Three strictly correlated electrons in a dot of 13 squares

In the continuous plane, the density ρ is constant on unit squares, listed with their lowest corners: A (0,0) 0.1, B (1,0) 0.1, C (2,0) 0.1, D (0,1) 0.1, E (1,1) 0.1, F (2,1) 0.2, G (0,2) 0.1, H (1,2) 0.2, J (2,2) 0.2, K (1,3) 0.3, L (2,3) 0.4, M (3,3) 0.5, P (2,4) 0.6. Pairs at distance d repel with w = 1/d. V is the least mean repulsion of any plan, a joint distribution of the 3 positions with density ρ.

Bounds on V are rounded outwards (lower ones down, upper ones up). Gaps come from the printed numbers.

With ∫rρ = (6.7, 8.9) and ∫r²ρ = 48.60, the mean d² of a pair is at most (48.60 − 124.1/3) ≈ 7.23, which would need a fixed centre of mass. As w is falling and convex in d², V ≥ 1.115.

A plan on cell centres becomes a continuous one, with the same distances, when all particles slide together across their cells. This one gives V ≤ 1.502:
probability | cells | d² | repulsion, rounded
0.1 | AJP | 8, 20, 4 | 0.354 + 0.224 + 0.500 = 1.078
0.1 | BKM | 9, 13, 4 | 0.333 + 0.277 + 0.500 = 1.110
0.1 | CKL | 10, 9, 1 | 0.316 + 0.333 + 1.000 = 1.649
0.1 | DLM | 8, 13, 1 | 0.354 + 0.277 + 1.000 = 1.631
0.1 | ELP | 5, 10, 1 | 0.447 + 0.316 + 1.000 = 1.763
0.1 | FKM | 5, 5, 4 | 0.447 + 0.447 + 0.500 = 1.394
0.1 | FLP | 4, 9, 1 | 0.500 + 0.333 + 1.000 = 1.833
0.1 | GJP | 4, 8, 4 | 0.500 + 0.354 + 0.500 = 1.354
0.2 | HMP | 5, 5, 2 | 0.447 + 0.447 + 0.707 = 1.601

For a lower bound, take any plan and round each coordinate up or down at random, independently and without bias, to a mesh of spacing h. That adds a variance of h²/6 on average, so if w″ ≤ κ the repulsion rises by at most κh²/6 for each pair and axis, or κh² in all. Lowering 1/d to (3c² − d²)/(2c³) for d < c makes κ = 2/c³. Whatever the plan, each cell's weight goes equally to its corners, giving node occupations m. So for any potential u on the nodes, the rounded plan costs at least the mesh bound, Σmu + min(repulsion − Σu), minimized over all their configurations. For h = 1 and c = 2.4, with an optimal u rounded:
y = 0, x = 0, 1, 2, 3: m = 0.025, 0.05, 0.05, 0.025; u = 0, 0.062, 0.099, 0.089
y = 1, x = 0, 1, 2, 3: m = 0.05, 0.1, 0.125, 0.075; u = 0.097, 0.212, 0.281, 0.272
y = 2, x = 0, 1, 2, 3: m = 0.05, 0.125, 0.175, 0.1; u = 0.201, 0.36, 0.505, 0.458
y = 3, x = 0, 1, 2, 3, 4: m = 0.025, 0.15, 0.275, 0.275, 0.125; u = 0.257, 0.461, 0.632, 0.583, 0.384
y = 4, x = 1, 2, 3, 4: m = 0.075, 0.325, 0.375, 0.125; u = 0.376, 0.559, 0.53, 0.381
y = 5, x = 2, 3: m = 0.15, 0.15; u = 0.374, 0.344
Rounded down, Σmu is 1.3027 and the minimum is −0.1326, with particles at (3, 1), (2, 4) and (2, 4).

Finer meshes, with upper bounds from sliding plans across cells of side h (the best of which stands for V in gap/V), give
h | nodes | c | mesh bound | κh², rounded up | V ≥ | V ≤ | gap/V | time
1 | 23 | 2.4 | 1.170 | 0.145 | 1.025 | 1.502 | 36% | 0.02 s
1/2 | 71 | 2 | 1.263 | 0.063 | 1.200 | 1.349 | 11% | 0.09 s
1/3 | 145 | 1.8 | 1.294 | 0.039 | 1.255 | 1.338 | 6.2% | 0.5 s
1/4 | 245 | 1.8 | 1.297 | 0.022 | 1.275 | 1.332 | 4.3% | 1 s
1/6 | 523 | 1.7 | 1.309 | 0.012 | 1.297 | 1.329 | 2.4% | 19 s

Averages over the finest plan (uncertified):
one electron in | the others' centre | nearest neighbour
A, around (0.5, 0.5) | (2.5, 3.6) | 3.0
B, around (1.5, 0.5) | (2.6, 3.7) | 2.9
C, around (2.5, 0.5) | (2.3, 3.6) | 2.8
D, around (0.5, 1.5) | (2.7, 3.7) | 2.7
E, around (1.5, 1.5) | (2.7, 3.9) | 2.3
F, around (2.5, 1.5) | (2.2, 3.7) | 2.2
G, around (0.5, 2.5) | (2.8, 3.3) | 2.4
H, around (1.5, 2.5) | (2.9, 3.6) | 2.0
J, around (2.5, 2.5) | (1.7, 3.0) | 1.8
K, around (1.5, 3.5) | (2.7, 2.5) | 1.7
L, around (2.5, 3.5) | (2.1, 2.7) | 1.7
M, around (3.5, 3.5) | (1.8, 2.9) | 1.7
P, around (2.5, 4.5) | (2.0, 2.3) | 1.7